Ground-state bootstrap of two planar rotors with cosine coupling

The angles φⱼ have period 2π, and nⱼ = −i ∂/∂φⱼ has no cut-off. H = n₁² + n₂² + V, with
  V = 4 cos(φ₁ + φ₂) + cos 3φ₁ + cos 3φ₂.
Bound the ground energy E₀ on both sides.

Bounds are rounded outwards (lower ones down, upper ones up). Gaps and growth factors come from the printed numbers.

The ground state is invariant under (φ₁, φ₂) → (−φ₁, −φ₂) and (φ₁, φ₂) → (φ₂, φ₁). For an angle θ, write i[H, θ] = 2κm with [θ, m] = i, and V′ = i[m, V]. The stationarity of m sin tθ is the recursion 2κt⟨m cos tθ m⟩ = ⟨V′ sin tθ⟩ − ½κt³⟨cos tθ⟩. For instance, at t = 1:
  θ = 3φ₁: κ = 9, m = (1/3)n₁, V′ = (−4 sin(φ₁ + φ₂) − 3 sin 3φ₁)/3
    ⟨m cos θ m⟩ = (−3 − 27⟨cos 3φ₁⟩ − 4⟨cos(2φ₁ − φ₂)⟩ + 4⟨cos(4φ₁ + φ₂)⟩ + 3⟨cos 6φ₁⟩)/108
  θ = φ₁ + φ₂: κ = 2, m = 0.5n₁ + 0.5n₂, V′ = −4 sin(φ₁ + φ₂) − 1.5 sin 3φ₁ − 1.5 sin 3φ₂
    ⟨m cos θ m⟩ = (−8 − 4⟨cos(φ₁ + φ₂)⟩ − 3⟨cos(2φ₁ − φ₂)⟩ − 3⟨cos(φ₁ − 2φ₂)⟩ + 8⟨cos(2φ₁ + 2φ₂)⟩ + 3⟨cos(4φ₁ + φ₂)⟩ + 3⟨cos(φ₁ + 4φ₂)⟩)/16

For a real periodic F, H is the local energy ε = (H exp F)/exp F plus a positive form in the operators ∂ⱼ − ∂ⱼF. Take
  F = −0.81 cos(φ₁ + φ₂) − 0.09 cos 3φ₁ − 0.09 cos 3φ₂
  ∂₁F = 0.81 sin(φ₁ + φ₂) + 0.27 sin 3φ₁
  ∂₂F = 0.81 sin(φ₁ + φ₂) + 0.27 sin 3φ₂
  ε = −0.729 + 2.38 cos(φ₁ + φ₂) + 0.19 cos 3φ₁ − 0.2187 cos(2φ₁ − φ₂) − 0.2187 cos(φ₁ − 2φ₂) + 0.19 cos 3φ₂ + 0.6561 cos(2φ₁ + 2φ₂) + 0.2187 cos(4φ₁ + φ₂) + 0.2187 cos(φ₁ + 4φ₂) + 0.03645 cos 6φ₁ + 0.03645 cos 6φ₂
A sum of squares proves ε ≥ −2.58, so E₀ ≥ −2.58. With more harmonics,
  F = −1.08 cos(φ₁ + φ₂) − 0.09 cos 3φ₁ + 0.04 cos(2φ₁ − φ₂) + 0.04 cos(φ₁ − 2φ₂) − 0.09 cos 3φ₂ − 0.05 cos(2φ₁ + 2φ₂) − 0.01 cos(4φ₁ + φ₂) − 0.01 cos(φ₁ + 4φ₂)
  ε = −1.259 + 1.6392 cos(φ₁ + φ₂) + 0.0968 cos 3φ₁ − 0.0804 cos(2φ₁ − φ₂) − 0.0804 cos(φ₁ − 2φ₂) + 0.0968 cos 3φ₂ + 0.7936 cos(2φ₁ + 2φ₂) + 0.1176 cos(4φ₁ + φ₂) + 0.1176 cos(φ₁ + 4φ₂) + 0.03365 cos 6φ₁ − 0.0224 cos(5φ₁ − φ₂) − 0.0095 cos(4φ₁ − 2φ₂) + 0.2176 cos(3φ₁ + 3φ₂) + 0.0056 cos(3φ₁ − 3φ₂) − 0.0095 cos(2φ₁ − 4φ₂) − 0.0224 cos(φ₁ − 5φ₂) + 0.03365 cos 6φ₂ + 0.081 cos(5φ₁ + 2φ₂) + 0.081 cos(2φ₁ + 5φ₂) + 0.0108 cos(7φ₁ + φ₂) + 0.0154 cos(4φ₁ + 4φ₂) + 0.0108 cos(φ₁ + 7φ₂) + 0.005 cos(6φ₁ + 3φ₂) + 0.005 cos(3φ₁ + 6φ₂) + 0.00085 cos(8φ₁ + 2φ₂) + 0.0008 cos(5φ₁ + 5φ₂) + 0.00085 cos(2φ₁ + 8φ₂)
Now ε ≥ −2.43, so E₀ ≥ −2.43.

At level L, an operator O combines products of up to L of V's exponentials, and of up to L − 1 with one nⱼ. Every state has ⟨O†O⟩ ≥ 0, and the ground state is stationary and has ⟨O†[H, O]⟩ ≥ 0 too. The least and greatest ⟨H⟩ that they allow bound E₀, by exactly checked semidefinite duals. The gap is from the lower bound to the best trial energy, relative to the energy gained from V, −E₀ ≈ 2.24.

L | operators | lower, from ⟨O†O⟩ alone | lower | upper | gap | seconds
1 | 9 | −2.86 | −2.59 | none | 0.16 | 0.1
2 | 39 | −2.2486 | −2.2423 | 1.29 | 0.0010 | 0.3
3 | 105 | −2.24058 | −2.24001135 | −1.06 | 4.0×10⁻⁸ | 4

Trial states give E₀ ≤ −1.56 (a product state) and E₀ ≤ −2.24001126 (all |nⱼ| ≤ 15). With constraints left out at level 2:

restriction | lower | distance from the best trial energy grows by
no exponential multiplies an nⱼ | −2.262 | ×9.6
only multiples of one term's angle | −2.256 | ×7.0
⟨O†[H, O]⟩ ≥ 0 only at level 1, stationarity kept | −2.2471 | ×3.1
no new operator uses 3φ₁ or 3φ₂ | −2.283 | ×19
no new operator uses φ₁ + φ₂ | −2.42 | ×79

The constraints bound other means too. The last two columns are uncertified.

mean of | certified at level 2, with ⟨H⟩ ≤ the trial energy | an optimum of ⟨O†O⟩ ≥ 0 at level 1 | product state
cos(φ₁ + φ₂) | [−0.7428, −0.7356] | −0.77 | −0.64
cos 3φ₁ | [−0.1027, −0.0973] | −0.37 | −0.12
n₁² | [0.451, 0.467] | 0.48 | 0.62
n₁n₂ | [0.399, 0.414] | 0.24 | 0 within 10⁻⁴

Second-order perturbation theory gives −4.11, which is provably too low. The harmonic approximation min V + ½Σω, with min V ≈ −4.879 and ω ≈ 3.62, 5.17, gives −0.484, which is provably too high.